Entropy of the four-colouring problem on the square lattice

The infinite square lattice has a site at each integer (x,y). Bonds join sites that differ by (1,0) or (0,1). Each site has one of the colours a, b, c, d, and δᵢⱼ is 1 for equal colours and 0 otherwise. The Boltzmann weight has a factor (1 − δᵢⱼ) for each bond. Z sums these weights on a box of N sites with free boundaries. Bound p = lim (ln Z)/N, the entropy per site.

Bounds are rounded outwards (lower ones down, upper ones up). Gaps and percentages come from the printed numbers.

Label sublattices by x + y mod 2, and give the states a, b, c, d independent probabilities (0, 1/2, 0, 1/2) on sublattice 0; (1/2, 0, 1/2, 0) on sublattice 1, which breaks no exclusion. No state has an entropy above p, so p ≥ 0.6931.

Order the sites by y, then x, and write the weight as a product of one factor W per site, which depends on that site and on a few earlier ones, its shield. Summing over the last site turns its W into a number R(shield), and so on backwards, so each site multiplies Z by between min R and max R. Moving a positive factor from some sites in one W to their translates in another leaves p unchanged, and can make R more even. Site 0 is the origin, and its shield is the first k of 1, 2, … = (−1,0), (0,−1), (1,−1), (2,−1), (3,−1), (−2,0), (4,−1), (−3,0), (5,−1), (−4,0). Shield states are listed up to permuting the colours. States that break an exclusion within the shield cannot occur, and are left out.

With nothing moved, only the sites that interact with site 0 matter.
W = (1 − δ₀₁)(1 − δ₀₂), so R(aa) = 3, R(ab) = 2.
Hence 2 ≤ e^p ≤ 3, and 0.693 ≤ p ≤ 1.099.

At k = 3, move factors from 1,2 to 0,3.
With the exclusion already obeyed on 2–3, W = (1 − δ₀₁)(1 − δ₀₂) · (7/5)^(δ₀₃ − δ₁₂), so R(aab) = 1 + 2×5/7 = 17/7, R(aba) = 2, R(abc) = 7/5 + 1 = 12/5.
Hence 2 ≤ e^p ≤ 17/7, and 0.693 ≤ p ≤ 0.888.

At k = 4, move factors from 1,2 to 0,3 and 1,3 to 0,4.
With the exclusion already obeyed on 2–3 and 3–4, W = (1 − δ₀₁)(1 − δ₀₂) · (17/12)^(δ₀₃ − δ₁₂) · (5/6)^(δ₀₄ − δ₁₃), so R(aaba) = 1 + 2×12/17 = 41/17, R(aabc) = 1 + 10/17 + 12/17 = 39/17, R(abab) = 2×6/5 = 12/5, R(abac) = 1 + 6/5 = 11/5, R(abca) = R(abcb) = 17/12 + 1 = 29/12, R(abcd) = 17/12 + 5/6 = 9/4.
Hence 11/5 ≤ e^p ≤ 29/12, and 0.788 ≤ p ≤ 0.883.

Next, arbitrary moved factors are optimized for each side separately, the lower one by a local search. The upper bound is then the Markov entropy decomposition, which replaces the entropy per site by that of a site given its shield. Gaps are relative to Δ ≈ 0.848, the midpoint of the best bounds.
k | shield states | p ≥ | p ≤ | gap/Δ | time
2 | 2 | 0.693 | 1.099 | 48% | 0.07 s
3 | 3 | 0.693 | 0.882 | 22% | 0.07 s
4 | 7 | 0.809 | 0.882 | 8.6% | 0.09 s
5 | 19 | 0.809 | 0.882 | 8.6% | 0.1 s
6 | 55 | 0.829 | 0.862 | 3.9% | 0.1 s
7 | 163 | 0.831 | 0.860 | 3.4% | 0.1 s
8 | 487 | 0.841 | 0.855 | 1.7% | 0.3 s
9 | 1,459 | 0.843 | 0.855 | 1.4% | 0.8 s
10 | 4,375 | 0.8451 | 0.8513 | 0.73% | 8 s

Adding (2,−1) at k = 4 divides the gap by 2.6, while adding (3,−1) at k = 5 doesn't change it to the digits shown. The table's lower bounds first beat the product state's at k = 4. The Bethe approximation, 0.8109, lies 4.0% of Δ below the best lower bound. At k = 8, the upper bound is 1.099 with nothing moved, no better with one-site factors, 0.866 with pairs, 0.859 with triples and 0.855 with four-site factors, as with all factors.